Ground state of 26 particles with the Coulomb repulsion 1/r on a spherical cap

26 identical classical particles lie on the part z ≥ −1/2 of the sphere ρ² + z² = 1 (ρ is the distance from the z axis). Each of the 325 pairs adds v = 1/r, with r the straight-line distance. Enclose the lowest energy E₀ over all configurations.

Bounds, including the cost of any other n, are rounded outwards (lower ones down, upper ones up). Gaps come from the printed bounds.

The tangent in r² at r = 1.44 gives v ≥ 1.0416 − 0.16745r² (rounded outwards). All points lie in a ball of squared radius 1, so Σ_pairs r² ≤ 676, and E₀ ≥ 225.3. A regular 26-gon at ρ = 1 has the distances 0.241, 0.479, 0.709, 0.929, 1.136, 1.326, 1.497, 1.646, 1.771, 1.87, 1.942, 1.985, 2. Unrounded, they give v = 4.148, 2.089, 1.410, 1.076, 0.8802, 0.7540, 0.6680, 0.6075, 0.5647, 0.5348, 0.5150, 0.5037, 0.5000, so E₀ ≤ 364.1.

The best of 600 numerical descents (point group Cs), with its particles grouped by place on the meridian, and with distances and energies from the unrounded positions:
particles | ρ | z | azimuths φ (°) | nearest r | Σv within
1 | 0.002 | 1 | 305 | 0.73 | 0
6 | 0.68 to 0.69 | 0.72 to 0.73 | 5 65 125 185 246 305 | 0.66 to 0.68 | 16.0182
9 | 0.99 | 0.13 to 0.17 | 25 65 105 146 186 226 266 305 345 | 0.66 to 0.68 | 30.2860
10 | 0.866 | −0.5 | 0 36 72 108 143 179 215 251 287 324 | 0.53 to 0.54 | 44.6028
Pairs between rows add 8.1512 (1 with 2), 6.9263 (1 with 3), 5.7735 (1 with 4), 47.4128 (2 with 3), 37.7578 (2 with 4), 73.2148 (3 with 4). The total, verified and rounded up, gives E₀ ≤ 270.144.

Let K(x, x′) = Σ_m K_m(s, s′) cos m(φ − φ′), s being the place on the meridian. If each K_m is a positive semidefinite form in a few functions of s, then Σ_ij K, with i = j included, is a sum of squares. Subtracting it and sharing the one-body terms among the pairs gives E₀ ≥ 325 min [v − 2K(x, x′) + W(x) + W(x′)] with W = −K(x, x)/25. With functions adapted to the trial configuration above, a semidefinite program picks K at sampled positions, and the minimum is then bounded rigorously on small cells that cover all positions. Its dual, the relaxed optimum, is a pair distribution that no configuration need have. The table gives its (uncertified) particle count and mean z in zones cut midway between the rows above. Gaps are relative to 26a|v′(a)| = 39.2, with a = 0.664 the median nearest distance.
functions for m = 0, 1, … | relaxed optimum | lower bound | gap | seconds
4 3 2 1 | 0.56 at 0.99, 7.75 at 0.63, 4.18 at 0.37, 13.51 at −0.5 | 255.8 | 37% | 5.7
5 4 3 2 2 1 | 0.89 at 0.98, 7.02 at 0.69, 6.19 at 0.19, 11.9 at −0.5 | 263.64 | 17% | 6.9
7 6 5 4 4 3 2 1 1 | 0.69 at 0.99, 6.4 at 0.72, 8.42 at 0.18, 10.49 at −0.5 | 269.218 | 2.4% | 8.6
10 8 8 7 6 6 5 4 4 3 2 1 | 1.02 at 1, 6.17 at 0.72, 9 at 0.14, 9.81 at −0.5 | 270.053 | 0.23% | 13
12 11 10 9 9 8 7 7 6 5 5 4 3 2 1 | 1 at 1, 6.09 at 0.72, 9.08 at 0.15, 9.83 at −0.5 | 270.080 | 0.16% | 30

A harmonic costs nothing on a thin ring where its own sum vanishes. On the trial's largest row, the unrounded angles give Σ_ij cos m(φ − φ′) = 0.003, 6×10⁻⁶, 0.003, 0.0002, 6×10⁻⁶, 0.0007, 0.01, 2×10⁻⁵, 0.25, 99.31, 0.38, 0.0005, 0.05, 0.002 for m = 1 to 14. Of the best kernel's gap of 0.064 (with shares from unrounded values), 34% is the trial's Σ_ij K, led by m = 9 (13%), m = 0 (7%), m = 10 (6%) and m = 6 (3%). Passing from sampled positions to whole cells loses 53%, and the rest is pairs above the minimum.

The number n of particles with z > cos(9π/16) ≈ −0.195 is 16 in the trial and 16.17 in the best kernel's relaxed optimum. Once n is fixed, pairs with two, one or no particles there can have separate minima. For n = 16 a new kernel gives 120 × 0.826845 + 160 × 0.83251 + 45 × 0.837071 ≥ 270.091. One more kernel is made for n = 0 to 15 together and one for n = 17 to 26 together (67 s in all), and each n takes the best bound from any kernel, the earlier ones included:
n | E, at least
0 to 13 | 271.120
14 | 270.771
15 | 270.402
16 | 270.091
17 | 270.275
18 | 270.684
19 to 26 | 271.078
Every ground state thus has n = 16, and any other n costs at least 0.13 more. In all, 270.091 ≤ E₀ ≤ 270.144, a gap of 0.14% against the tangent's 114%.